The order of the low levels of BeLiH⁶⁺ (isosceles triangle with apex angle 120°, R = 1 bohr)

Two electrons move in the continuum around fixed nuclei: Be and Li are each a distance R from H, at an angle of 120°, where R = 1. In atomic units Ĥ = h₁ + h₂ + 1/r₁₂, with h = −∇²/2 − 4/r_Be − 1/r_H − 3/r_Li. Energies omit the nuclear repulsion, 3/1 + 4/1 + 12/1.732 ≈ 13.928. The point group is Cs, with Be at (0.76, 0, 0), H at (−0.14, −0.43, 0) and Li at (−0.97, 0.14, 0). Levels are numbered 1¹A′, 2¹A′, … in each sector. How much of their order can be proved?

Bounds are rounded outwards (lower ones down, upper ones up). Gaps come from the printed numbers.

The states of h below −2.32 are counted by the eigenvalues above 1 of its Birman–Schwinger kernel. Expanding that in 1518 Sturmians, with a bound on the rest, shows that eigenvalue number 16 is at most 0.972, so there are only 15: 11×a′ + 4×a″. Gaussian orbitals |i⟩ approximate those, and 5×a′ + 2×a″ more allow for correlation. Bounds on their residuals prove h ≥ Σ eᵢ|i⟩⟨i| − 2.32(1 − P), where P projects on all 22. These are the main ones used below, with their radius about the centre of charge, their mean inverse distance from each kind of centre (which shows where they sit) and their e:

orbital | √⟨r²⟩ | ⟨1/r_Be⟩ | ⟨1/r_H⟩ | ⟨1/r_Li⟩ | e
1a′ | 0.845 | 3.96 | 1.05 | 0.59 | −10.782
2a′ | 1.03 | 0.68 | 1.16 | 2.84 | −7.951
3a′ | 0.984 | 1.16 | 1.74 | 1.22 | −5.363
1a″ | 1.22 | 1.01 | 0.93 | 0.71 | −4.584
4a′ | 1.2 | 1.05 | 0.89 | 0.81 | −4.578
5a′ | 1.7 | 1.07 | 0.66 | 0.48 | −3.867

Without repulsion a configuration has its bare energy, the sum of its e. A state with an electron outside P is only known to lie above −10.782 − 2.32 = −13.102, a ceiling on every bound from these orbitals. Bazley's projection restores part of the repulsion: by Cauchy–Schwarz, 1/r₁₂ is at least the operator that is (Q r₁₂ Q)⁻¹ on a set Q of configurations and 0 elsewhere, so that replacement lowers every level. Here Q holds all 484 products, and the true Ĥ in the same space gives upper bounds (8.0 s). Each gap is relative to the level's distance below the one-electron ion at −10.773.

level | leading configuration (uncertified) | its bare energy | lower | upper | gap
1¹A′ | (1a′)² 95% | −10.782 − 10.782 = −21.564 | −19.490 | −19.249 | 2.8%
1³A′ | 1a′ 2a′ over 99% | −10.782 − 7.951 = −18.733 | −18.101 | −18.077 | 0.33%
2¹A′ | 1a′ 2a′ 96% | −10.782 − 7.951 = −18.733 | −18.054 | −18.009 | 0.62%
2³A′ | 1a′ 3a′ 98% | −10.782 − 5.363 = −16.145 | −15.257 | −15.220 | 0.83%
3¹A′ | 1a′ 3a′ 94% | −10.782 − 5.363 = −16.145 | −15.114 | −15.024 | 2.1%
1³A″ | 1a′ 1a″ 95% | −10.782 − 4.584 = −15.366 | −14.531 | −14.499 | 0.86%
3³A′ | 1a′ 4a′ 95% | −10.782 − 4.578 = −15.360 | −14.507 | −14.472 | 0.95%
1¹A″ | 1a′ 1a″ 91% | −10.782 − 4.584 = −15.366 | −14.477 | −14.427 | 1.4%
4¹A′ | 1a′ 4a′ 90% | −10.782 − 4.578 = −15.360 | −14.456 | −14.362 | 2.6%
5¹A′ | (2a′)² 95% | −7.951 − 7.951 = −15.902 | −14.427 | −14.238 | 5.5%
4³A′ | 1a′ 5a′ 90% | −10.782 − 3.867 = −14.649 | −13.881 | −13.836 | 1.5%

The same calculation puts every other level at −13.820 or above, so exactly 6·1 + 5·3 = 21 states lie lower, counting each level's spin and spatial degeneracy. The proved order is 1¹A′ < 1³A′ < 2¹A′ < 2³A′ < 3¹A′ < {1³A″, 3³A′, 1¹A″, 4¹A′, 5¹A′} < 4³A′, with chains of overlapping enclosures in braces. Within braces, 1³A″ lies below 1¹A″, 4¹A′ and 5¹A′; 3³A′ lies below 4¹A′ and 5¹A′. Repulsion puts 3³A′ below 5¹A′, although 1a′ 4a′ starts 0.542 above (2a′)².

Separate Temple–Lehmann bounds with correlated Gaussians narrow 1¹A′ to [−19.263606, −19.263467], 1³A′ to [−18.0787845, −18.0786905], 2¹A′ to [−18.01274, −18.01242] and 1³A″ to [−14.50428, −14.50263].

Where one configuration makes up at least half of both a triplet and a singlet of the same symmetry, the best of these enclosures test Hund's rule. The means are those of the pure configuration in each spin:

configuration | levels | ⟨r₁₂⟩ | ⟨1/r₁₂⟩ | singlet − triplet | lower level
1a′ 2a′ | 1³A′, 2¹A′ | 1.67, 1.64 | 0.648, 0.701 | [0.0659505, 0.0663645] | triplet
1a′ 3a′ | 2³A′, 3¹A′ | 1.28, 1.20 | 0.938, 1.17 | [0.106, 0.233] | triplet
1a′ 1a″ | 1³A″, 1¹A″ | 1.30, 1.23 | 0.918, 1.06 | [0.02563, 0.07728] | triplet
1a′ 4a′ | 3³A′, 4¹A′ | 1.29, 1.22 | 0.933, 1.09 | [0.016, 0.145] | triplet